Weighted clusters for the spin-1 Heisenberg model with single-ion anisotropy on a four-coordinated trigonal net, J = (1, 1), Δ = 1, D = 1

Spins 1 sit on an infinite four-coordinated trigonal net. Its 3D cell has six sites (A1 to A6), and A3(0,0,−1) is A3 shifted by (0,0,−1) cells. Each cell's twelve bonds form two symmetry classes:
class 1, J₁ = 1: A1–A3, A1–A3(0,0,−1), A2–A6, A2–A6(0,0,−1), A4–A5, A4–A5(0,0,−1) (making chains)
class 2, J₂ = 1: A1–A2, A1–A4(0,0,1), A2–A4, A3–A5(−1,0,0), A3–A6(−1,−1,0), A5–A6(0,−1,−1) (making chains)
H = Σ J (SˣᵢSˣⱼ + SʸᵢSʸⱼ + Δ SᶻᵢSᶻⱼ) + D Σ (Sᶻᵢ)² counts each bond once, with Δ = 1, D = 1 and ħ = 1. Bound the ground-state energy per site, e.

Bounds are rounded outwards (lower ones down, upper ones up). Unless stated otherwise, gaps and percentages come from the printed numbers.

Let t₁, t₂ be the means of ⟨SˣSˣ + SʸSʸ⟩ over each class, z₁, z₂ those of ⟨SᶻSᶻ⟩ over each class and q that of ⟨(Sᶻ)²⟩ over the sites. Then e = t₁ + t₂ + z₁ + z₂ + q. One bond splits by its total Sᶻ, with levels −2, 1, −1, −1, 1, 1. (Sᶻ)² is 0 or 1. Term by term, e ≥ −2 × 2 = −4.0000.

Any state bounds e from above. These repeat a unit along the given cell vectors, perhaps with commuting or disjoint gates on top, so that interval arithmetic can evaluate them on the infinite lattice.
optimized unit | repeated by | e ≤
six unentangled spins | (1,0,0) (0,1,0) (0,0,1) | −1.0416
one 10-site and one 8-site cluster | (1,0,0) (0,1,0) (0,0,3) | −1.1883
one 10-site, one 9-site and one 5-site cluster joined by six 3-site and three 2-site gates | (1,2,1) (1,0,0) (0,0,2) | −1.2752

For Anderson's cluster bound, spread one cell's total couplings, 6 for t₁, 6 for t₂, 6 for z₁, 6 for z₂ and 6 for q, over the matching terms in a cluster, to make an operator W. Averaged over its symmetry copies, ⟨W⟩ = 6e in the ground state, so e ≥ λ/6 for its lowest eigenvalue λ. The weights can be tuned, and other terms added with weights that cancel over equivalent places, since neither changes that average. These are five of 35 clusters tried with tuned weights, each the best trade-off of bound and simplicity in its size range, except IV, picked as a weaker contrast:
I, A1 with two of its four neighbours and two further sites: A1, A3, A3(0,0,−1), A5(−1,0,0), A6(−1,−1,−1)
II, a class-1 bond with four of its six neighbours: A1, A3, A1(0,0,1), A3(0,0,−1), A4(0,0,1), A5(−1,0,0)
III, A1 with two of its four neighbours and four further sites: A1, A2, A4(0,0,1), A4, A2(0,0,1), A5, A6
IV, a pentagon with two of its ten neighbours: A1, A2, A4, A5, A4(0,0,1), A3, A6(0,0,−1)
V, A1 with its four neighbours and four further sites: A1, A2, A4(0,0,1), A3, A3(0,0,−1), A4, A2(0,0,1), A5, A6

The table has certified lower bounds on e, with the number of free weights in brackets. The gap is from a row's best bound to the best trial state's energy, relative to 1.9419, that state's depth below the infinite-temperature energy 2/3.
cluster | sites | bonds by class | equal weights | tuned weights | added pair terms | added three-site terms | gap | seconds
I | 5 | 2+3 | −1.9762 | −1.9747 (4) | −1.9731 (5) | −1.9727 (7) | 36% | 0.6
II | 6 | 3+2 | −2.2430 | −2.1429 (4) | −2.1429 (5) | −2.1428 (7) | 45% | 0.8
III | 7 | 4+4 | −1.7830 | −1.7330 (7) | −1.7185 (15) | −1.7064 (47) | 22% | 2
IV | 7 | 4+3 | −1.8673 | −1.8088 (7) | −1.7412 (12) | −1.7317 (28) | 24% | 2
V | 9 | 6+4 | −1.7992 | −1.6672 (10) | −1.5577 (34) | not run | 15% | 16
On V, tuned weights close 25% of the gap from −1.7992 and added pair terms 21%. The 5 sites of I beat the 6 of II by 0.1701.

Number the sites of V from 1 to 9. Each row's terms share its weight evenly.
for | terms | equal weight | mean in a ground state of that W | tuned weight
t₁ | 1–4, 1–5 | 2 | −1.105 | 1.5
t₁ | 2–9, 3–8 | 2 | −0.939 | 2.4
t₁ | 6–8, 7–9 | 2 | −0.931 | 2.1
t₂ | 1–2, 1–3 | 3 | −0.502 | 4.3
t₂ | 2–6, 3–7 | 3 | −1.094 | 1.7
z₁ | 1–4, 1–5 | 2 | −0.220 | 2.8
z₁ | 2–9, 3–8 | 2 | −0.261 | 1.5
z₁ | 6–8, 7–9 | 2 | −0.253 | 1.7
z₂ | 1–2, 1–3 | 3 | −0.160 | 3.9
z₂ | 2–6, 3–7 | 3 | −0.342 | 2.1
q | 1 | 2/3 | 0.531 | 2.4
q | 2, 3 | 4/3 | 0.548 | 1.6
q | 4, 5 | 4/3 | 0.338 | 0.3
q | 6, 7 | 4/3 | 0.543 | 0.9
q | 8, 9 | 4/3 | 0.496 | 0.8
Equal weights let t₂ be −1.094 on 2–6 but −0.502 on the equivalent 1–2. Tuning gives these two terms the weights 0.85 and 2.2, and both means become −0.772 in a mixture of the tuned W's lowest states. For total Sᶻ = 0, 1, 2, 3, 4, W's lowest levels are −10.0039, −10.0020, −9.9613, −9.1513, −7.5325, and no other sector goes below the least of them. With these rounded weights, interval Cholesky factorization proves W ≥ −10.0040, so e ≥ −1.6674. The table's −1.6672 comes from a separate certificate, with the weights tuned to seven decimals.

That optimum still tells apart operators that the lattice makes equivalent. Added terms equalize the sets (a), (b) and (c) in turn, each the best of up to four tried, using seven of the 24 further free weights.
set | added terms | mean just before its turn | weight
(a) | SˣSˣ + SʸSʸ on 1–8, 1–9 | 0.321 | −1.08
(a) | SˣSˣ + SʸSʸ on 2–5, 3–4 | 0.599 | 1.99
(a) | SˣSˣ + SʸSʸ on 2–8, 3–9 | 0.210 | −0.98
(a) | SˣSˣ + SʸSʸ on 4–7, 5–6 | −0.164 | 0.07
(b) | Sᶻ₁Sᶻ₈, Sᶻ₁Sᶻ₉ | 0.062 | 1
(b) | Sᶻ₂Sᶻ₅, Sᶻ₃Sᶻ₄ | 0.107 | 0.23
(b) | Sᶻ₂Sᶻ₈, Sᶻ₃Sᶻ₉ | −0.034 | −0.56
(b) | Sᶻ₅Sᶻ₆, Sᶻ₄Sᶻ₇ | −0.105 | −0.67
(c) | SˣSˣ + SʸSʸ on 2–7, 3–6 | 0.576 | −0.69
(c) | SˣSˣ + SʸSʸ on 4–5 | 0.683 | 0.69
The 15 earlier weights are now 6.01, −0.06, 0.05, 5.38, 0.62, 3.99, 1.68, 0.33, 5.64, 0.36, 3.95, 1.22, 0.2, 0.16, 0.47. With this rounding, W ≥ −9.3767, so e ≥ −1.5628, a gain of 0.1046. With unrounded weights, the three steps bring 79.3%, 15.4% and 5.3% of the gain. The table's −1.5577 comes from a separate certificate, with all 34 free weights tuned to seven decimals.

The best lower bound is the table's entry for V with added pair terms, whose certificate isn't printed. So −1.5577 ≤ e ≤ −1.2752, which is 0.2336 to 0.5161 below the unentangled state's −1.0416.
uncertified mean | optimum of cluster V | best trial state | difference × coefficient in e
t₁ | −0.9453 | −1.0317 | −0.0864
t₂ | −0.7288 | −0.4768 | 0.2520
z₁ | −0.2052 | −0.1396 | 0.0656
z₂ | −0.1755 | −0.0871 | 0.0884
q | 0.4971 | 0.4599 | −0.0372
The last column adds up to 0.2824, which differs from cluster V's gap of 0.2825 owing to rounding.

Retuning cluster III, without added terms, at other values of D gives these bounds, beside some of its uncertified means:
D | e ≥ | q
0.25 | −2.1814 | 0.64
0.5 | −2.0243 | 0.61
0.75 | −1.8746 | 0.58
1.25 | −1.6008 | 0.51
1.5 | −1.4802 | 0.46
2 | −1.2846 | 0.33